A sum of squares for five Pauli strings on three qubits

Each site has a spin ½ with Pauli matrices X, Y, Z, and a string is a product of these. Enclose the lowest eigenvalue E₀ of
  H = 2X₁ − 2Z₂ − Z₁X₂ − 2Y₁Z₂X₃ + 2Z₁X₂Z₃

Bounds are rounded outwards (lower ones down, upper ones up). Unless stated otherwise, percentages come from the rounded numbers as printed.

Giving each term its own lowest eigenvalue, E₀ ≥ −9. The aim is to write the energy as a constant plus squares A†A, whose means cannot be negative. In A†A, two strings with real coefficients leave a cross term only if they commute, and a relative factor i reverses that. Take
  A₁ = Y₁Z₂X₃ + 3Z₁X₂Z₃ − Z₃ + 2iY₁X₂Z₃ + 2iX₁Y₂Y₃
    A₁†A₁ = 19 + 4Z₁X₂Z₃ − 6Z₁X₂ + 12X₁ − 12Y₁Z₂X₃ − 4X₁Y₂X₃
  A₂ = 4X₂ + 3iY₂ + iX₁Z₂X₃ + 2Z₁Z₃
    A₂†A₂ = 30 − 24Z₂ + 8X₁Y₂X₃ + 16Z₁X₂Z₃
Let W = 2A₁†A₁ + A₂†A₂, and compare it with the energy term by term:
operator | coefficient in W | in 12H
X₁ | 2·12 = 24 | 24
Z₂ | −24 | −24
Z₁X₂ | 2·(−6) = −12 | −12
Y₁Z₂X₃ | 2·(−12) = −24 | −24
Z₁X₂Z₃ | 2·4 + 16 = 24 | 24
X₁Y₂X₃ | 2·(−4) + 8 = 0 | 0
1 | 2·19 + 30 = 68 | 0
So 12H = W − 68. As ⟨W⟩ ≥ 0, E₀ ≥ −17/3 ≥ −5.6667.

For an upper bound, take the state (unnormalized, with Z = 1 on ↑):
  −i|↑↑↑⟩ − 3|↑↑↓⟩ − |↑↓↓⟩ − i|↓↑↑⟩ + 3|↓↑↓⟩ − |↓↓↓⟩ on sites 1, 2 and 3, with ⟨X₁⟩ = −7/11, ⟨Z₂⟩ = 9/11, ⟨Z₁X₂⟩ = ⟨Y₁Z₂X₃⟩ = 6/11, ⟨Z₁X₂Z₃⟩ = −6/11
This gives ⟨H⟩ = 2·(−7/11) − 2·(9/11) − 6/11 − 2·(6/11) + 2·(−6/11) = −62/11 ≤ −5.6363.

Hence −5.6667 ≤ E₀ ≤ −5.6363, a gap of 0.54% of the trial energy's depth below the spectrum's mean (at 0). Numerically (uncertified) E₀ ≈ −5.6539, so the upper bound has 58% of the slack. Of the unrounded lower bound's slack in the ground state, in shares rounded to add up, the squares in turn hold 36%, 64%.